Borromean windows of AAABC and its parts, in Gaussian wells

Particles move in the three-dimensional continuum at zero total momentum, with H = Σkᵢpᵢ² + gΣxᵢⱼ v(rᵢⱼ), p = −i∇ and v(r) = −exp(−r²). Here k = ħ²/2m is 1/2 for A, 1 for B and 1 for C, and x is 0.33 for AA, 1 for AB, 0.7 for AC and 0 for BC. Like particles are bosons. For AAA, AAB, AAC, ABC, AAAB, AAAC, AABC and AAABC, numbered as written, bound the critical g above which H has negative spectrum. Which can be bound while none of their parts is?

Bounds are rounded outwards (lower ones down, upper ones up), which can only narrow a proved window. The table's ratios come from the printed bounds, and are also rounded outwards.

Counting nodes at zero energy shows that p² + gv first binds at g₀ ∈ [2.684, 2.6841]. So a pair binds at g₀(kᵢ + kⱼ)/x, which is in [8.133, 8.134] for AA, [4.026, 4.027] for AB and [5.751, 5.752] for AC.
If the kinetic energy T is at least Σaᵢⱼpᵢⱼ², with each pᵢⱼ conjugate to rᵢⱼ, then H ≥ 0 for g ≤ g₀ min(a/x). The naive shares (kᵢ + kⱼ)/(number of bodies − 1) drop each pair's overall motion, and Hall and Post's (kᵢ + kⱼ)(mᵢ + mⱼ)/Σm do not. Better still, take a simplex with squared edges Dᵢⱼ, put (Dⱼₗ − Dᵢₗ)/2Dᵢⱼ of each spectator's pₗ into pᵢⱼ, match T whenever pᵢ = −pⱼ and the rest vanish, and tune D until a is nearly proportional to x. Shares and their equations are exact rationals, used unrounded, and decimals of a/x are rounded down. In the other direction, a trial state has negative energy above g = ⟨T⟩/⟨−Σxv⟩.

AAA. For AA, the naive a/x = 50/33 gives 4.066, and Hall and Post's 2.020 gives 5.421. A Gaussian with ⟨r²⟩ ≈ 3.00 has ⟨T⟩ ≤ 1.501 and ⟨Σxv⟩ ≤ −0.1905, so its energy is negative from g = 7.880.

AAB. For AA and AB, the naive a/x = (50/33, 3/4) gives 2.013, and Hall and Post's (80/33, 9/10) gives 2.415. Edges D₁₂ = 24 and D₁₃ = 23 give p₁₂ = (p₁ − p₂)/2 and p₁₃ = (p₁ − p₃)/2 − (1/46)p₂. Matching needs
a₁₂ + 0.5444 a₁₃ ≈ 1
(1/4) a₁₂ + 1.2287 a₁₃ ≈ 1.5
so T ≈ 0.3772 p₁₂² + 1.144 (p₁₃² + p₂₃²). Now a/x ≥ (1.142, 1.144), and nothing binds up to 3.065. A Gaussian with ⟨r²⟩ ≈ (3.11, 2.98) has ⟨T⟩ ≤ 1.999 and ⟨Σxv⟩ ≤ −0.4483, so its energy is negative from g = 4.460.

AAC. For AA and AC, the naive a/x = (50/33, 15/14) gives 2.875, and Hall and Post's (80/33, 9/7) gives 3.450. Edges D₁₂ = 20 and D₁₃ = 21 give p₁₂ = (p₁ − p₂)/2 and p₁₃ = (p₁ − p₃)/2 + (1/42)p₂. Matching needs
a₁₂ + 0.4535 a₁₃ ≈ 1
(1/4) a₁₂ + 1.2744 a₁₃ ≈ 1.5
so T ≈ 0.5117 p₁₂² + 1.077 (p₁₃² + p₂₃²). Now a/x ≥ (1.550, 1.538), and nothing binds up to 4.127. A Gaussian with ⟨r²⟩ ≈ (2.90, 3.02) has ⟨T⟩ ≤ 1.999 and ⟨Σxv⟩ ≤ −0.3328, so its energy is negative from g = 6.007.

ABC. For AB and AC, the naive a/x = (3/4, 15/14) gives 2.013, and Hall and Post's (9/8, 45/28) gives 3.019. Better, C's motion relative to AB has the kinetic coefficient 4/3, which its own pairs can share, and that holds them unbound up to g₀ × (4/3)/0.7 ≥ 5.112. So AB's bound, 4.026, applies to ABC too.

AAAB. For AA and AB, the naive a/x = (1.010, 1/2) gives 1.342, and Hall and Post's (1.731, 9/14) gives 1.725. Edges D₁₂ = 16 and D₁₄ = 15 give p₁₂ = (p₁ − p₂)/2 and p₁₄ = (p₁ − p₄)/2 − (1/30)(p₂ + p₃). Matching needs
(3/2) a₁₂ + (128/225) a₁₄ = 1
(1/2) a₁₂ + (323/225) a₁₄ = 3/2
so T = (262/841) (p₁₂² + p₁₃² + p₂₃²) + (1575/1682) (p₁₄² + p₂₄² + p₃₄²). Now a/x ≥ (0.9440, 0.9363), and nothing binds up to 2.513. A Gaussian with ⟨r²⟩ ≈ (3.15, 2.96) has ⟨T⟩ ≤ 2.807 and ⟨Σxv⟩ ≤ −0.7674, so its energy is negative from g = 3.658.

AAAC. For AA and AC, the naive a/x = (1.010, 5/7) gives 1.917, and Hall and Post's (1.731, 45/49) gives 2.464. Edges D₁₂ = 30 and D₁₄ = 31 give p₁₂ = (p₁ − p₂)/2 and p₁₄ = (p₁ − p₄)/2 + (1/62)(p₂ + p₃). Matching needs
(3/2) a₁₂ + (450/961) a₁₄ = 1
(1/2) a₁₂ + (1473/961) a₁₄ = 3/2
so T = (76/189) (p₁₂² + p₁₃² + p₂₃²) + (961/1134) (p₁₄² + p₂₄² + p₃₄²). Now a/x ≥ (1.218, 1.210), and nothing binds up to 3.247. A Gaussian with ⟨r²⟩ ≈ (2.95, 3.03) has ⟨T⟩ ≤ 2.812 and ⟨Σxv⟩ ≤ −0.5945, so its energy is negative from g = 4.731.

AABC. For AA, AB and AC, the naive a/x = (1.010, 1/2, 5/7) gives 1.342, and Hall and Post's (2.020, 3/4, 15/14) gives 2.013. Edges D₁₂ = 25, D₁₃ = 25, D₁₄ = 56 and D₃₄ = 63 give p₁₂ = (p₁ − p₂)/2, p₁₃ = (p₁ − p₃)/2 + (7/50)p₄, p₁₄ = (p₁ − p₄)/2 + (31/112)p₂ + (19/56)p₃ and p₃₄ = (p₃ − p₄)/2 + (31/126)(p₁ + p₂). Matching needs
a₁₂ + (1/2) a₁₃ + 0.0996 a₁₄ ≈ 1
(1/4) a₁₂ + (5/4) a₁₃ + 0.0297 a₁₄ + 0.0645 a₃₄ ≈ 1.5
(1/4) a₁₂ + 0.1492 a₁₃ + 1.6034 a₁₄ + 0.5566 a₃₄ ≈ 1.5
0.8192 a₁₃ + 1.4088 a₁₄ + a₃₄ ≈ 2
so T ≈ 0.3690 p₁₂² + 1.108 (p₁₃² + p₂₃²) + 0.7743 (p₁₄² + p₂₄²) + 0.001739 p₃₄². Now a/x ≥ (1.118, 1.107, 1.106), and nothing binds up to 2.968. A Gaussian with ⟨r²⟩ ≈ (2.57, 2.68, 4.25, 5.12) has ⟨T⟩ ≤ 3.015 and ⟨Σxv⟩ ≤ −0.6900, so its energy is negative from g = 4.370.

AAABC. For AA, AB and AC, the naive a/x = (25/33, 3/8, 15/28) gives 1.006, and Hall and Post's (50/33, 9/16, 0.8035) gives 1.509. Edges D₁₂ = 102, D₁₄ = 101, D₁₅ = 163 and D₄₅ = 183 give p₁₂ = (p₁ − p₂)/2, p₁₄ = (p₁ − p₄)/2 − (1/202)(p₂ + p₃) + (10/101)p₅, p₁₅ = (p₁ − p₅)/2 + (61/326)(p₂ + p₃) + (41/163)p₄ and p₄₅ = (p₄ − p₅)/2 + (31/183)(p₁ + p₂ + p₃). Matching needs
(3/2) a₁₂ + 0.5100 a₁₄ + 0.1958 a₁₅ ≈ 1
(1/2) a₁₂ + 1.4901 a₁₄ + 0.0700 a₁₅ + 0.1093 a₄₅ ≈ 1.5
(1/2) a₁₂ + 0.1824 a₁₄ + 1.9443 a₁₅ + 0.4481 a₄₅ ≈ 1.5
1.0764 a₁₄ + 1.6944 a₁₅ + a₄₅ ≈ 2
so T ≈ 0.2877 (p₁₂² + p₁₃² + p₂₃²) + 0.8801 (p₁₄² + p₂₄² + p₃₄²) + 0.6109 (p₁₅² + p₂₅² + p₃₅²) + 0.01756 p₄₅². Now a/x ≥ (0.8719, 0.8800, 0.8727), and nothing binds up to 2.340. A Gaussian with ⟨r²⟩ ≈ (2.71, 2.76, 3.84, 4.47) has ⟨T⟩ ≤ 3.954 and ⟨Σxv⟩ ≤ −1.149, so its energy is negative from g = 3.442.

Sums of correlated Gaussians (their number and time in brackets) give upper bounds. A cluster also has negative spectrum once any part of it does, which gives the better upper bound 4.027 for ABC (from AB). The last column is the critical g relative to the g at which one of the cluster's pairs first binds, so it is at most 1.
cluster | critical g ≥ | ≤, small basis | ≤, large basis | ratio
AAA | 5.421 | 6.463 (8, 0.3 s) | 6.457 (32, 2.3 s) | [0.666, 0.794]
AAB | 3.065 | 3.622 (8, 0.1 s) | 3.605 (32, 1 s) | [0.761, 0.896]
AAC | 4.127 | 4.926 (8, 0.1 s) | 4.905 (32, 0.9 s) | [0.717, 0.853]
ABC | 4.026 | 4.038 (8, 0.1 s) | 4.033 (32, 0.7 s) | [0.999, 1.000]
AAAB | 2.513 | 3.157 (6, 0.2 s) | 3.139 (28, 3.5 s) | [0.624, 0.780]
AAAC | 3.247 | 4.118 (6, 0.3 s) | 4.096 (28, 3.1 s) | [0.564, 0.713]
AABC | 2.968 | 3.646 (10, 0.3 s) | 3.600 (48, 4.4 s) | [0.737, 0.895]
AAABC | 2.340 | 3.044 (6, 0.3 s) | 3.012 (28, 7.0 s) | [0.581, 0.749]
AAA is bound with no bound part for 6.457 < g ≤ 8.133. AAB is bound with no bound part for 3.605 < g ≤ 4.026. AAC is bound with no bound part for 4.905 < g ≤ 5.751. ABC has exactly the critical g of AB, and so no window. AAAB has negative spectrum before any pair does, but AAB is only excluded up to 3.065, so which of them binds first is undecided. AAAC is bound with no bound part for 4.096 < g ≤ 4.127. AABC has negative spectrum before any pair does, but AAB is only excluded up to 3.065, so which of them binds first is undecided. AAABC has negative spectrum before any pair does, but AAAB is only excluded up to 2.513, so which of them binds first is undecided.